Free energy of the spin-½ XXZ model on the bilayer square lattice at T = 16

The infinite bilayer square lattice has sites A and B in each cell (x,y). The bonds are A–A(1,0), A–A(0,1), A–B, B–B(1,0), B–B(0,1) and their translates, where a bare letter means cell 0. Each site has Pauli matrices X, Y, Z, and H is the sum of −XᵢXⱼ − YᵢYⱼ − 4 ZᵢZⱼ over bonds. Bound f = −T ln tr e^(−H/T) per site.

Bounds are rounded outwards (lower ones down, upper ones up). Gaps and their scale Δ come from the printed numbers, and Δ is rounded up.

Cover the lattice with copies of a tile of N sites. The product of their Gibbs states gives Nf ≤ −T ln tr e^(−H_tile/T) + ⟨cut bonds⟩ (Gibbs–Bogoliubov). For a lower bound, put bonds related by H's symmetries in one class, and divide each coupling in the tile by the share of its class that the tiles keep. H is then the mean of that tiling's symmetric images, and as f is concave in H, Nf is at least the scaled tile's free energy.

The tile 1 = A, 2 = B has these levels, with Sᶻ = ΣZᵢ/2.
Sᶻ = 0: on ↑↓, ↓↑, [4, −2; −2, 4] gives 2, 6
Sᶻ = ±1: −4
The trace is 2e^(1/4) + e^(−1/8) + e^(−3/8) ≈ 4.1378, and the cut bonds average zero, so f ≤ −11.3613. It lacks a class of bond, and so gives no lower bound.

The tile 1 = A(0,−1), 2 = B(0,−1), 3 = A, 4 = B, repeated by (1,0) and (0,2), has these levels.
Sᶻ = 0: on ↑↑↓↓, ↑↓↑↓, ↑↓↓↑, ↓↑↑↓, ↓↑↓↑, ↓↓↑↑, [0, 0, −2, −2, 0, 0; 0, 0, −2, −2, 0, 0; −2, −2, 16, 0, −2, −2; −2, −2, 0, 16, −2, −2; 0, 0, −2, −2, 0, 0; 0, 0, −2, −2, 0, 0] gives 8 − 4√6, 0 (×3), 16, 8 + 4√6
Sᶻ = ±1: on ↑↑↑↓, ↑↑↓↑, ↑↓↑↑, ↓↑↑↑, [0, −2, −2, 0; −2, 0, 0, −2; −2, 0, 0, −2; 0, −2, −2, 0] gives −4, 0 (×2), 4
Sᶻ = ±2: −16
The trace is 2e^(1) + 2e^(1/4) + e^(0.11237) + 7 + 2e^(−1/4) + e^(−1) + e^(−1.1124) ≈ 18.3778, so f ≤ −11.6445. Scaling 1–3, 2–4 by 4 makes the trace 2e^(5/2) + e^(1.52) + e^(3/2) + 2e^(5/8) + 2e^(3/8) + … ≈ 43.257, so f ≥ −15.0687.

These are the bounds from the most compact tiles found, with times that leave out that search.
N | bonds kept | f ≥ | f ≤ | time
2 | 1 of 5 | – | −11.3613 | <0.01 s
4 | 4 of 10 | −15.0687 | −11.6445 | 0.01 s
6 | 7 of 15 | −14.3636 | −11.7388 | 0.01 s
8 | 12 of 20 | −13.7198 | −11.9460 | 0.03 s
12 | 20 of 30 | −13.4254 | −12.0478 | 2 s

Now order the sites by y, then x, then letter. Give each a shield, a few earlier sites, and let h be its bonds to earlier sites. By strong subadditivity, f is at least the mean over sites of ⟨h⟩ − T[S(site and shield) − S(shield)]. Each term alone is at least −T ln λmax(R), where R is e^(−h/T) traced over the site.
A has the earlier neighbours A(−1,0), A(0,−1), and R has eigenvalues 2.000, 2.027, 2.267 (×2). Its shield then grows by B(−1,0), A(1,−1), B(0,−1), B(1,−1).
B has the earlier neighbours A, B(−1,0), B(0,−1), and R has eigenvalues 2.069 (×4), 2.110 (×2), 2.605 (×2). Its shield then grows by B(1,−1), B(2,−1), A(1,−1).
So −8 ln(2.267 × 2.605) gives f ≥ −14.21. The Markov entropy decomposition instead minimizes that mean over density matrices that agree wherever their images under H's symmetries overlap, with shields grown to k sites. Its gap to the best tiling's f ≤ −12.0478 is given relative to Δ = 1.67, the most that the best lower bound lets f lie below −T ln 2.
k | unknown averages | f ≥ | gap/Δ | time
2 | 16 | −14.0530 | 120% | 0.1 s
3 | 29 | −13.4272 | 83% | 0.2 s
4 | 97 | −12.9652 | 55% | 0.4 s
5 | 432 | −12.8697 | 49% | 2 s
6 | 1404 | −12.7504 | 42% | 30 s

These are some uncertified averages in the density matrices that attain those bounds, with a dash where none of them holds the sites.
average | k = 2 | k = 3 | k = 6
⟨XX⟩ on A, A(1,0) | 0.011 | 0.015 | 0.030
⟨ZZ⟩ on A, A(1,0) | 0.551 | 0.490 | 0.383
⟨XX⟩ on A, B | 0.011 | 0.037 | 0.023
⟨ZZ⟩ on A, B | 0.551 | 0.358 | 0.408
⟨ZZ⟩ on A, B(−1,0) | 0.997 | 0.273 | 0.308
⟨ZZ⟩ on A(−1,0), A(0,−1) | 0.997 | 0.991 | 0.314
⟨ZZ⟩ on A(0,−1), B(−1,0) | – | 0.362 | 0.364

With translations as the only lattice symmetry, k = 4 gives −13.2805. For comparison, the high-temperature series −T ln 2 − (45/2)T⁻¹ + 10T⁻² − (1409/4)T⁻³ is no bound. It is set beside the bounds on f here.
T | k = 4 ≥ | tiles ≤ | series
64 | −44.725 | −44.594 | −44.712
32 | −22.959 | −22.648 | −22.885
16 | −12.966 | −12.047 | −12.544
8 | −10.152 | −7.706 | −8.889
4 | −10.001 | −6.909 | −13.276